Bounds on CHeH⁷⁺ (isosceles triangle with apex angle 90°, R = 0.8 bohr) carried over from other molecules

Two electrons move in the continuum around fixed nuclei: He and H are each a distance R from C, at an angle of 90°, where R = 0.8. In atomic units Ĥ = h₁ + h₂ + 1/r₁₂, with h = −∇²/2 − 2/r_He − 6/r_C − 1/r_H. Energies omit the nuclear repulsion, 6/0.8 + 12/0.8 + 2/1.131 ≈ 24.268. The point group is Cs, with He at (0.63, 0, 0), C at (−0.16, −0.11, 0) and H at (−0.28, 0.68, 0). How well do certified results for other charges and sizes bound the energy E of its lowest singlet and triplet, with no new integral?

Bounds are rounded outwards (lower ones down, upper ones up), with L/κ and its weighted sum rounded down. Percentages come from the printed numbers.

Let another molecule have the certified lower bound L, and fit on some of these centres when enlarged κ times. Scaling gives κT − ΣZ/r + 1/r₁₂ ≥ L/κ with its charges Z, where T is the kinetic energy. From a library of solved molecules of comparable charge and size, a linear program picks some, with weights w that use no more repulsion than Ĥ has (Σw ≤ 1), and leave a share t = 1 − Σwκ ≥ 0 of T. If charges totalling z are still missing, they and tT are bounded like a hydrogenic atom, which costs z²/t for singlets and 5z²/(8t) for triplets. Then E is at least Σ wL/κ less that cost. Each row names a molecule, its charges and the centres that it is put on, and κ is the first two centres' distance here over that in the molecule (rounded up if irrational).

singlets of diatomics | L | κ | Z at He | Z at C | Z at H | L/κ | w
BeHe⁴⁺ (4, 2) on C, He | −16.921 | 0.8/1.25 = 0.64 | 2 | 4 | 0 | −26.440 | 5/14
BLi⁶⁺ (5, 3) on C, He | −28.180 | 0.8/1 = 0.8 | 3 | 5 | 0 | −35.225 | 3/14
BLi⁶⁺ (5, 3) on C, H | −28.180 | 0.8/1 = 0.8 | 0 | 5 | 3 | −35.225 | 1/28
OLi⁹⁺ (8, 3) on C, He | −69.275 | 0.8/0.6 = 4/3 | 3 | 8 | 0 | −51.957 | 3/14
FB¹²⁺ (9, 5) on C, H | −96.031 | 0.8/0.5 = 1.6 | 0 | 9 | 5 | −60.020 | 5/28
weighted sum |  | 1 | 2 | 6 | 1 | −40.1007 | 1

No charge is missing, so E ≥ −40.1007.

singlets of up to three centres | L | κ | Z at He | Z at C | Z at H | L/κ | w
BHeH⁶⁺ (2, 5, 1) on He, C, H | −28.089 | 0.8/1 = 0.8 | 2 | 5 | 1 | −35.112 | 0.75
FLi¹⁰⁺ (9, 3) on C, He | −87.674 | 0.8/0.5 = 1.6 | 3 | 9 | 0 | −54.797 | 1/6
FLi¹⁰⁺ (9, 3) on C, H | −87.674 | 0.8/0.5 = 1.6 | 0 | 9 | 3 | −54.797 | 1/12
weighted sum |  | 1 | 2 | 6 | 1 | −40.0333 | 1

No charge is missing, so E ≥ −40.0333. From above, the library's best singlet trial function for this shape, that of BeH₂⁴⁺ (1, 4, 1) on He, C, H, with κ = 0.64, has T ≤ 13.604, 1/r₁₂ ≤ 2.183 and Σ1/r ≥ 1.624 at He/H and 7.353 at C, so E ≤ 13.604/0.64² + (2.183 − 3·1.624 − 6·7.353)/0.64 ≤ −39.923.

triplets of diatomics | L | κ | Z at He | Z at C | Z at H | L/κ | w
NeBe¹²⁺ (10, 4) on C, He | −82.506 | 0.8/0.5 = 1.6 | 4 | 10 | 0 | −51.567 | 0.125
BeHe⁴⁺ (4, 2) on C, He | −13.829 | 0.8/1.25 = 0.64 | 2 | 4 | 0 | −21.608 | 0.625
FB¹²⁺ (9, 5) on C, He | −77.693 | 0.8/0.5 = 1.6 | 5 | 9 | 0 | −48.559 | 0.05
FB¹²⁺ (9, 5) on C, H | −77.693 | 0.8/0.5 = 1.6 | 0 | 9 | 5 | −48.559 | 0.2
weighted sum |  | 1 | 2 | 6 | 1 | −32.0907 | 1

No charge is missing, so E ≥ −32.0907.

triplets of up to three centres | L | κ | Z at He | Z at C | Z at H | L/κ | w
BHeH⁶⁺ (2, 5, 1) on He, C, H | −21.871 | 0.8/1 = 0.8 | 2 | 5 | 1 | −27.339 | 0.6
BHe₂⁷⁺ (2, 5, 2) on He, C, H | −25.487 | 0.8/0.8 = 1 | 2 | 5 | 2 | −25.487 | 0.2
NeHe¹⁰⁺ (10, 2) on C, He | −70.405 | 0.8/0.5 = 1.6 | 2 | 10 | 0 | −44.004 | 0.2
weighted sum |  | 1 | 2 | 6 | 1 | −30.3016 | 1

No charge is missing, so E ≥ −30.3016. From above, the library's best triplet trial function for this shape, that of BHeH⁶⁺ (2, 5, 1) on He, C, H, with κ = 0.8, has T ≤ 16.576, 1/r₁₂ ≤ 1.063 and Σ1/r ≥ 3.302 at He, 6.218 at C and 1.806 at H, so E ≤ 16.576/0.8² + (1.063 − 2·3.302 − 6·6.218 − 1.806)/0.8 ≤ −29.918.

Solving this system directly shows the losses. In brackets is each bound's distance from the direct upper bound, relative to the ionization energy (the ion's ground energy, from a separate trial function, less this level's upper bound: −21.774 + 39.966 = 18.192 for ¹A′, −21.774 + 30.042 = 8.268 for ³A′):

spin | direct enclosure | direct, without electron repulsion | carried lower bounds | carried upper bound
singlet | [−39.9668743, −39.9667816] | −43.554 (20%) | −40.1007 (0.74%), −40.0333 (0.37%) | −39.923 (0.24%)
triplet | [−30.04411, −30.04261] | −31.391 (16%) | −32.0907 (25%), −30.3016 (3.1%) | −29.918 (1.5%)

The carried bounds alone put the triplet at least 9.6214 above the singlet.